Spectral gap of a quantum graph with twelve vertices and 19 wires

The wires are AB, AC, AD, BD, BH, CE, CF, DG, EH, FJ, HJ of length 1; BC, EG, FI, GI, GJ, IK, JK, KL of length 3. The Hamiltonian is −d²/dx², with ψ continuous and outgoing slopes that add up to zero at each vertex, so λ₁ = 0. Bound the gap λ₂. How far does it fall when a wire is cut at its midpoint?

Bounds are rounded outwards (lower ones down, upper ones up). Percentages and ratios come from the printed bounds.

Cutting KL disconnects the graph, so rearrangement compares it only with an interval of the same length 35 (Nicaise): λ₂ ≥ π²/1225 ≥ 0.00805.

From above, take ψ linear on each wire, with A = −2, B = −2, C = −2, D = −2, E = −2, F = −1, G = −2, H = −2, I = 1, J = −1, K = 5, L = 9.

wire | ℓ | ∫ψ′² | ∫ψ | ∫ψ²
AB | 1 | 0 | −2 | 4
AC | 1 | 0 | −2 | 4
AD | 1 | 0 | −2 | 4
BC | 3 | 0 | −6 | 12
BD | 1 | 0 | −2 | 4
BH | 1 | 0 | −2 | 4
CE | 1 | 0 | −2 | 4
CF | 1 | 1 | −3/2 | 7/3
DG | 1 | 0 | −2 | 4
EG | 3 | 0 | −6 | 12
EH | 1 | 0 | −2 | 4
FI | 3 | 4/3 | 0 | 1
FJ | 1 | 0 | −1 | 1
GI | 3 | 3 | −3/2 | 3
GJ | 3 | 1/3 | −9/2 | 7
HJ | 1 | 1 | −3/2 | 7/3
IK | 3 | 16/3 | 9 | 31
JK | 3 | 12 | 6 | 21
KL | 3 | 16/3 | 21 | 151
all | 35 | 88/3 | −2 | 827/3

With its mean removed, λ₂ ≤ (88/3)/(827/3 − (−2)²/35) = 3080/28933 ≤ 0.1065.

On all such functions, ∫ψ′² − 0.102∫ψ² has the diagonal (2.898, 3.129, 3.129, 2.898, 2.163, 2.163, 1.66, 2.898, 0.694, 2.395, 0.694, 0.2313) and the off-diagonals −1.017 for ℓ = 1 and −0.3843 for ℓ = 3. Of its pivots 2.90, 2.77, 2.57, 1.66, 1.71, 1.59, 0.787, 0.290, −1.06, 10.8, 0.647, 0.0031, one is negative, so these functions' gap exceeds 0.102. The rest of a general ψ vanishes at the vertices, adds its energy without a cross term, and costs at least π²/9. By Cauchy–Schwarz, 1/λ₂ ≤ 1/0.102 + 9/π², so λ₂ ≥ 0.09332. Dividing the wires into equal elements, the same two arguments give:

length | nodes | lower | upper | width/upper | time
1 | 28 | 0.09647 | 0.09743 | 0.99% | 2 ms
1/2 | 63 | 0.09660 | 0.09684 | 0.25% | 3 ms
1/4 | 133 | 0.096634 | 0.096694 | 0.062% | 10 ms
1/8 | 273 | 0.096641 | 0.096657 | 0.017% | 50 ms

On a wire of length ℓ, a solution of energy k² is fixed by its end values, which allows an exact count. The number of levels below k² is Σ⌊kℓ/π⌋ plus the number of negative Gaussian pivots of the vertex matrix with diagonal Σ cot kℓ and off-diagonals −1/sin kℓ.

Here every kℓ is below π, so only the pivots count.

k | pivots, A to L | count
0.31087 | 9.34, 8.93, 8.30, 5.36, 5.52, 5.14, 2.55, 1.06, −2.82, 36.3, 2.09, 6.1×10⁻⁵ | 1
0.31088 | 9.34, 8.93, 8.30, 5.36, 5.52, 5.14, 2.55, 1.06, −2.82, 36.3, 2.09, −2.5×10⁻⁵ | 2

The count alone gives 0.0966401 ≤ λ₂ ≤ 0.0966464, and its lower bound is 12 times the first one. The elements' best lower bound is sharper, so in all 0.096641 ≤ λ₂ ≤ 0.0966464.

A cut only removes a constraint, so it cannot raise λ₂. The same count is repeated for each wire that lies on a loop.

cut | trial ψ at its vertices | new λ₂ ≥ | new λ₂ ≤ | change of midpoint
JK | −1, 5 | 0.043117 | 0.043118 | −55%
IK | 1, 5 | 0.055643 | 0.055644 | −42%
GI | −2, 1 | 0.072335 | 0.072336 | −25%
FI | −1, 1 | 0.080432 | 0.080433 | −17%
CF | −2, −1 | 0.084438 | 0.084439 | −13%
GJ | −2, −1 | 0.094175 | 0.094176 | −2.6%
HJ | −2, −1 | 0.083941 | 0.083942 | −13%
AB | −2, −2 | 0.096644 | 0.096645 | unresolved
AC | −2, −2 | 0.096083 | 0.096084 | −0.58%
AD | −2, −2 | 0.096578 | 0.096579 | −0.07%
BC | −2, −2 | 0.096545 | 0.096546 | −0.10%
BD | −2, −2 | 0.096585 | 0.096586 | −0.06%
BH | −2, −2 | 0.093856 | 0.093857 | −2.9%
CE | −2, −2 | 0.096617 | 0.096618 | −0.03%
DG | −2, −2 | 0.092576 | 0.092577 | −4.2%
EG | −2, −2 | 0.096279 | 0.096280 | −0.38%
EH | −2, −2 | 0.095514 | 0.095515 | −1.2%
FJ | −1, −1 | 0.094781 | 0.094782 | −1.9%

Among these, the largest fall is 55%, for JK.